Weighted Anderson clusters for the spin-(½, 5/2) Heisenberg dimerized J₁–J₂ chain

Each cell n ∈ ℤ has spins aₙ and bₙ of lengths ½ and 5/2 (ħ = 1), and

H = Σₙ [aₙ·bₙ + 0.25 bₙ·aₙ₊₁ + 2 (aₙ·aₙ₊₁ + bₙ·bₙ₊₁)].

Bound the ground-state energy per cell, e, by sharing each coupling among its copies in a finite cluster, equally and then optimally.

Gaps come from the printed, rounded bounds.

If the translates of K add up to H, then e is at least K's lowest level. All bounds are verified and rounded outwards. On the consecutive sites a₁, b₁, a₂, b₂ (written a₁…b₂), equal shares give

K = (1/2) (a₁·b₁ + a₂·b₂) + (1/4) b₁·a₂ + 2 (a₁·a₂ + b₁·b₂).

For total spin 0, with a₁ + b₁ of length 2 or 3, the matrix is [[−145/8, −5√35/16], [−5√35/16, −33/2]]. The lowest sectors of K begin at −(277 + 6√29)/16 ≈ −19.332 for total spin 0 (2 multiplets), −17.714 for 1 (4), −14.940 for 2 (4) and −10.500 for 3 (4). So e ≥ −19.332.

On b₁…a₄, equal shares give

K = (1/2) (a₂·b₂ + a₃·b₃) + (1/12) (b₁·a₂ + b₂·a₃ + b₃·a₄) + a₂·a₃ + a₃·a₄ + b₁·b₂ + b₂·b₃.

The lowest sectors of K begin at −14.861 for total spin 1 (24 multiplets), −16.397 for 2 (37), −16.709 for 3 (41) and −14.456 for 4 (36). So e ≥ −16.709.

The lowest multiplet has ⟨a₂·b₂⟩ = −1.224 and ⟨a₃·b₃⟩ = −1.250; ⟨b₁·a₂⟩ = 1.16, ⟨b₂·a₃⟩ = 0.99 and ⟨b₃·a₄⟩ = 1.06; ⟨a₂·a₃⟩ = −0.38 and ⟨a₃·a₄⟩ = −0.45; ⟨b₁·b₂⟩ = −7.48 and ⟨b₂·b₃⟩ = −7.43. To first order, moving part of a positive coupling to a copy with a higher mean raises the level, though the joint optimum need not follow this for every copy. Optimizing and rounding gives

K = 0.785 a₂·b₂ + 0.215 a₃·b₃ + 0.775 b₁·a₂ − 0.66 b₂·a₃ + 0.135 b₃·a₄ + 0.91 a₂·a₃ + 1.09 a₃·a₄ + 1.01 b₁·b₂ + 0.99 b₂·b₃.

The lowest sectors of K begin at −16.246 for total spin 1, −16.623 for 2, −16.624 for 3 and −14.098 for 4. So e ≥ −16.624.

Matrix-product states of bond dimension χ give e ≤ −15.406 (χ = 2), −15.759 (χ = 4), −15.926 (χ = 8), −15.983 (χ = 16), −15.999 (χ = 32) and −16.003 (χ = 48). For 6 of the 10 clusters tried, picked by their results, the table has the lower bound with equal shares, that level's total spin, and the bound with optimized shares. A gap is the distance to −16.003 as a fraction of |e| ≈ 16.003.

cluster | spins | states | equal shares | total spin | gap | optimized | gap | time
a₁…b₂ | 4 | 144 | −19.332 | 0 | 21% | −19.332 | 21% | 0.01 s
b₁…b₃ | 5 | 864 | −16.943 | 5/2 | 5.9% | −16.907 | 5.6% | 0.06 s
b₁…a₄ | 6 | 1728 | −16.709 | 3 | 4.4% | −16.624 | 3.9% | 0.1 s
a₁…a₄ | 7 | 3456 | −16.761 | 5/2 | 4.7% | −16.622 | 3.9% | 0.3 s
b₁…b₄ | 7 | 10368 | −16.842 | ½ | 5.2% | −16.588 | 3.7% | 0.5 s
a₁…b₄ | 8 | 20736 | −16.874 | 0 | 5.4% | −16.586 | 3.6% | 2 s

So −16.586 ≤ e ≤ −16.003. The lower bound comes from the row a₁…b₄, whose shares are listed below. On a₁…a₄ optimizing gains 0.139. With the rest kept equal, reweighting aₙ·bₙ alone recovers 50% of the unrounded gain; bₙ·aₙ₊₁ alone, 18%; aₙ·aₙ₊₁ and bₙ·bₙ₊₁ alone, 7% (separate gains need not add up).

On a₁…b₄, the rounded shares below, listed from left to right, prove e ≥ −16.586. At the optimum, some state of the lowest level gives all copies of a term one mean. The means are uncertified.

term | copies' means at equal shares | new shares | common mean at the optimum | trial state
aₙ·bₙ | −1.41, −1.11, −1.07, −1.37 | 0.08, 0.72, 0.41, −0.21 | −1.227 | −1.265
bₙ·aₙ₊₁ | 1.07, 0.95, 1.07 | 0.31, 0.17, −0.23 | 1.066 | 1.088
aₙ·aₙ₊₁ | −0.45, −0.38, −0.48 | 0.78, 1, 0.22 | −0.411 | −0.377
bₙ·bₙ₊₁ | −7.83, −6.87, −7.82 | 0.61, 1, 0.39 | −7.402 | −7.128

Periodic rings have the uncertified energies per cell −10.2575 for 3 cells (above [−16.586, −16.003]) and −16.5857 for 4 (inside).

With coupling J on aₙ·aₙ₊₁ and bₙ·bₙ₊₁, the cluster b₁…a₄ has these rounded best shares. The upper bounds use χ ≤ 16.

J | equal-share bound | shares of aₙ·bₙ | bₙ·aₙ₊₁ | aₙ·aₙ₊₁ | bₙ·bₙ₊₁ | e ≥ | e ≤
0.5 | −5.218 | 0.5, 0.5 | 0.25, 0, 0 | 0.25, 0.25 | 0.25, 0.25 | −5.101 | −4.928
1 | −8.909 | 0.6, 0.4 | 0.5, −0.15, −0.1 | 0.4, 0.6 | 0.5, 0.5 | −8.877 | −8.548
3 | −24.612 | 0.9, 0.1 | 0.9, −0.8, 0.15 | 1.45, 1.55 | 1.5, 1.5 | −24.479 | −23.505
4 | −32.554 | 0.9, 0.1 | 0.9, −0.85, 0.2 | 1.9, 2.1 | 2, 2 | −32.384 | −31.062